One proton and three neutrons in the 0d5/2 shell with a delta force: bounds on the lowest I = 1, T = 1 level

One proton and three neutrons occupy one j = 5/2 orbit, a finite basis of 12 states, as in the simplest model of ²⁰F on a ¹⁶O core. In MeV,
H = −2 n₀ − 0.54 n₁ − 0.46 n₂ − 0.3 n₃ − 0.19 n₄ − 0.48 n₅,
where n_J counts the pairs of angular momentum J = 0, …, 5 (isospin 1 for even J, 0 for odd). The pair energies are those of an attractive contact force whose spin-triplet strength is 0.5 times its singlet strength, scaled and rounded. Bound E, the lowest of the two levels with total spin I = 1 and isospin T = 1.

Bounds are rounded outwards (lower ones down, upper ones up). Gaps and percentages come from the printed numbers.

⟨H⟩ depends only on the mean n_J ≥ 0, so minimizing it under any conditions that every state obeys bounds E from below. There are 4·3/2 = 6 pairs, so E ≥ 6·(−2) = −12. Written as a sum over pairs, T² fixes Y = n₀ + n₂ + n₄ at T(T + 1)/2 + 3·4·2/8 = 4. Likewise I² fixes X = 2 n₁ + 6 n₂ + 12 n₃ + 20 n₄ + 30 n₅ at I(I + 1) + 4·2·j(j + 1) = 2 + 70 = 72. These sum rules give −7.88, at n₀ = 17/5, n₄ = 3/5 and n₅ = 2.

The square of the rank-k multipole operator (k = 2, …, 5) can't be negative. Recoupled into pairs, it is G_k = 4 + 2 Σ R_k(J) n_J ≥ 0, with R_k(J) = −6(−1)^J{5/2 5/2 J; 5/2 5/2 k} (a 6j symbol). The isovector one (k ≥ 1) is G′_k = 12 + 2 (Σ_(J even) − 3 Σ_(J odd)) R_k(J) n_J ≥ 0. The SO(5) quasi-spin Casimir gives n₀ = [(4 − v)(14 − v)/4 + t(t + 1) − 2]/6 at seniority v and reduced isospin t. State counting allows (v, t) = (2, 0) and (4, 1), with n₀ = 2/3 and 0, so n₀ ≤ 2/3.

Of these 10 inequalities the minimum violates four. Each step imposes the violated one that raises the bound most.
1. Imposing n₀ ≤ 2/3 gives E ≥ −3.85, at n₀ = 2/3, n₁ = 2/7, n₂ = 10/3 and n₅ = 12/7. In its place, G₅ (which was −2.8) would give −6.20, G₃ (which was −2.9) would give −6.74 and G′₁ (which was −3.2) would give −7.26.
Now all 10 hold. The linear program's multipliers give a certificate, in which no term after the first is negative in this sector. Using Σ n_J = 6,
H = −2018/525 + (153/700) n₃ + (6/25) n₄ + (1069/700) (2/3 − n₀) + (1/14) (Y − 4) + (3/1400) (X − 72) ≥ −2018/525.
Leaving out one group at a time, the linear program falls to −5.61 without seniority, and can spare the G′_k, the even-rank G_k or the odd-rank G_k.

Trial states in this sector bound E from above. One of greatest G₂, with n_J ≈ 0.38, 0.94, 2.21, 0.19, 1.42, 0.88, gives E ≤ −3.01. The best I = 1, T = 1 vector in 15 determinants (20 ms), with n_J ≈ 0.61, 1.07, 1.32, 0.41, 2.06, 0.52, gives E ≤ −3.17. The best vector's excess of 0.68 MeV over −3.85 comes from the certificate's terms (multiplier times value in the unrounded state), led by (6/25)·2.06 for n₄ (73%), (153/700)·0.409 for n₃ (13%) and (1069/700)·0.0518 for (2/3 − n₀) (12%). The other 2% is rounding.

For O of the form a†a†a† (T1) or a†a†a (T2), the three-body terms of O†O + OO† ≥ 0 cancel, which leaves 25 matrix conditions on the n_J, of size ≤ 6. Step 1 violates four, above all T2 at rank 13/2 and isospin 1/2. That one implies −87 n₀ + 145 n₁ − 53 n₂ + 88 n₃ + 77 n₄ + 57 n₅ ≥ 0, where step 1 has −96, and this cut alone gives −3.72. With all 25, a minimum (uncertified) has n_J ≈ 0.67, 0.58, 2.75, 0.00, 0.58, 1.42.
conditions | E ≥ | gap | time
sum rules | −7.88 | 260% | <1 ms
linear program | −3.85 | 38% | <1 ms
+ T1 | −3.85 | 38% | 10 ms
+ T2 | −3.71 | 30% | 30 ms
Gaps to the upper bound are shares of the 1.81 MeV spread of the pair energies. So −3.71 ≤ E ≤ −3.17 MeV, with the lower bound from the T2 row, whose own certificate isn't printed.

Adding ⟨H⟩ ≤ −3.17 and extremizing each n_J encloses its mean in the true lowest state.
J | linear program | + T1, T2
0 | 0.22 to 0.67 | 0.31 to 0.67
1 | 0.00 to 1.62 | 0.00 to 1.28
2 | 0.65 to 3.78 | 0.95 to 3.13
3 | 0.00 to 1.54 | 0.00 to 1.54
4 | 0.00 to 2.69 | 0.53 to 2.38
5 | 0.32 to 1.72 | 0.35 to 1.43